Cutting an eight-site piece of the triangular lattice into fragments: lower bounds in the Hubbard model

The sites, with one orbital each, lie on a triangular grid:

 1   2   3
   4   5   6   7
             8

The 12 nearest-neighbour bonds are 1–2–3, 4–5–6–7–8, 1–4, 2–4, 2–5, 3–5, 3–6 and 6–8. The Hamiltonian is H = −t Σ hᵢⱼ + Σ εᵢnᵢ + U Σ nᵢ↑nᵢ↓, where hᵢⱼ = Σσ (c†ᵢσ cⱼσ + h.c.) hops along a bond. Here t = 1 and U = 6, so energies are in units of t. The site energy εᵢ is 1 on site 5, and 0 elsewhere.

We bound E₀, the lowest energy of this finite lattice model with four electrons, using interacting pieces of at most five sites.

Bounds are rounded outwards (lower ones down, upper ones up, after a tiny safety margin that can shift even round values), unless marked “about”. Gaps and percentages come from the printed numbers.

From above, the best determinant found, which breaks spin symmetry with |n↑ − n↓| up to 0.35, gives −7.179 and a Lanczos vector of spin 0 over 784 determinants gives E₀ ≤ −8.324, with a hopping energy of −9.68. For a lower bound, put xᵢ = nᵢ − 1 and qᵢ = xᵢ²/2. Since Σxᵢ = −4, the on-site terms equal 6Σqᵢ + x₅ − 11, and any multiple μ(Σxᵢ + 4) can be subtracted. If H is cut into pieces, E₀ is at least the sum of their lowest eigenvalues, each taken over all electron numbers N and spins S (Anderson's bound).

Start with the bonds. Each term is shared equally among those of the 12 pieces that contain it. Here μ = −4.2, which leaves a constant of 5.8. Like pieces share a row.

piece | how many | N, S | energy ≥
−h₁₂ + 3q₁ + 1.5q₂ + 2.1x₁ + 1.05x₂ | 3 | 1, 1/2 | −1.462
−h₁₄ + 3q₁ + 2q₄ + 2.1x₁ + 1.4x₄ | 1 | 1, 1/2 | −1.505
−h₂₃ + 1.5q₂ + 2q₃ + 1.05x₂ + 1.4x₃ | 3 | 1, 1/2 | −1.352
−h₂₅ + 1.5(q₂ + q₅) + 1.05x₂ + 1.3x₅ | 2 | 1, 1/2 | −1.433
−h₃₅ + 2q₃ + 1.5q₅ + 1.4x₃ + 1.3x₅ | 2 | 1, 1/2 | −1.478
−h₇₈ + 3(q₇ + q₈) + 2.1(x₇ + x₈) | 1 | 1, 1/2 | −1.601

So E₀ ≥ 5.8 − 3×1.462 − 1.505 − 3×1.352 − 2×1.433 − 2×1.478 − 1.601 = −11.570. The pieces' ground states disagree: ⟨q₄⟩ is 0.225 in {1, 4} but 0.262 in {2, 4} (the symmetry-averaged trial state has 0.263). Moving a little of a term to the piece where it contributes the higher energy raises the sum.

The next table tunes the shares, then adds a free-electron piece that spans the whole graph (its minimum is −Σ|one-electron levels|), and then lets overlapping pieces trade terms Sᵢ·Sⱼ, xᵢxⱼ and longer hops that cancel in the sum. Each entry has its own tuned μ. A piece that lies inside a larger one is dropped.

pieces | how many | sites in each | equal | tuned | free piece | trades | gap/hopping energy | seconds
bonds | 12 | 2 | −11.557 | −11.501 | −9.966 | −9.966 | 17% | 1.2
stars (a site and its neighbours) | 3 | 5 | −8.975 | −8.583 | −8.581 | −8.514 | 2.0% | 1.9
connected triples | 17 | 3 | −11.192 | −10.112 | −9.171 | −8.779 | 4.7% | 3.1
triangles | 5 | 3 | −10.310 | −10.124 | −9.171 | −9.165 | 8.7% | 0.7
connected sets of four | 22 | 4 | −10.650 | −9.725 | −9.131 | −8.636 | 3.2% | 9.2
fused triangles (joined in pairs where they share a bond) | 4 | 3–4 | −10.125 | −9.812 | −9.138 | −8.888 | 5.8% | 0.6

For the stars, the three steps remove 60%, 0.3% and 10% of the equal shares' gap. The connected triples end above the fused triangles, although the latter have up to four sites. Without the free piece, the tuned bonds do worse than simply dropping U, which gives about −10.19.

Here is a whole certificate on the stars, with the shares from the column “trades” rounded. Here μ = −3.52, which leaves a constant of 3.08. A piece's slack is its mean in the trial state less its bound.

piece | copies | N, S | energy ≥ | slack
−0.96(h₁₂ + h₁₄) + 0.13h₁₃ + 0.17h₁₅ − 0.51h₂₃ − 0.01h₂₄ − 0.3h₂₅ − 0.06h₃₄ − 0.57h₃₅ − 0.7h₄₅ + 6q₁ + 3.46q₂ + 2.44q₃ + 3.86q₄ + 2.5q₅ + 3.46x₁ + 1.7x₂ + 1.5x₃ + 2.06x₄ + 1.72x₅ + 0.13x₂x₃ + 0.49x₂x₄ + 0.12x₂x₅ + 0.09x₃x₄ + 0.06x₃x₅ + 0.03x₄x₅ + 0.01S₂·S₃ − 0.72S₂·S₄ − 0.28S₂·S₅ + 0.1S₃·S₄ + 0.26S₃·S₅ + 0.16S₄·S₅ | 1 | 3, 1/2 | −3.237 | 0.053
−0.31h₂₃ − 0.95h₂₄ − 0.47h₂₅ + 0.11h₂₆ + 0.2h₃₄ − 0.42h₃₅ − 0.12(h₃₆ + h₄₅) + 0.09h₄₆ − 0.18h₅₆ + 2.54q₂ + 1.64q₃ + 2.14q₄ + 2.5q₅ + 0.09q₆ + 1.87x₂ + 1.12x₃ + 1.49x₄ + 2.07x₅ + 0.23x₆ − 0.13x₂x₃ − 0.49x₂x₄ − 0.12x₂x₅ − 0.09(x₃x₄ + x₃x₅) + 0.04x₃x₆ − 0.03x₄x₅ + 0.03x₅x₆ − 0.01S₂·S₃ + 0.72S₂·S₄ + 0.28S₂·S₅ − 0.1S₃·S₄ + 0.16S₃·S₆ − 0.16S₄·S₅ + 0.09S₅·S₆ | 1 | 2, 1 | −3.281 | 0.016
−0.03h₃₅ − 0.74h₃₆ + 0.1(h₃₇ + h₃₈) − 0.67h₅₆ + 0.14(h₅₇ + h₅₈) − 0.96(h₆₇ + h₆₈) − 1.01h₇₈ + 1.92q₃ + q₅ + 5.91q₆ + 6(q₇ + q₈) + 0.94x₃ + 0.6x₅ + 3.35x₆ + 3.5(x₇ + x₈) + 0.03x₃x₅ − 0.04x₃x₆ − 0.03x₅x₆ − 0.26S₃·S₅ − 0.16S₃·S₆ − 0.09S₅·S₆ | 1 | 3, 1/2 | −3.829 | 0.049
−0.04(h₁₂ + h₁₄ + h₂₄ + h₆₇ + h₆₈) − 0.13h₁₃ − 0.17h₁₅ − 0.18(h₂₃ + h₄₅) − 0.23h₂₅ − 0.11h₂₆ − 0.14(h₃₄ + h₃₆ + h₅₇ + h₅₈) + 0.02h₃₅ − 0.1(h₃₇ + h₃₈) − 0.09h₄₆ − 0.15h₅₆ + 0.01h₇₈ + 0.06x₁ − 0.05x₂ − 0.04x₃ − 0.03x₄ + 0.13x₅ − 0.06x₆ + 0.02(x₇ + x₈) | 1 | free | −1.267 | 0.093

So E₀ ≥ 3.08 − 3.237 − 3.281 − 3.829 − 1.267 = −8.534. The slacks add up to 0.211, which is this certificate's gap up to rounding, and 44% of that lies in the free piece. The best entry in the table of all the cuts gives −8.514 ≤ E₀ ≤ −8.324.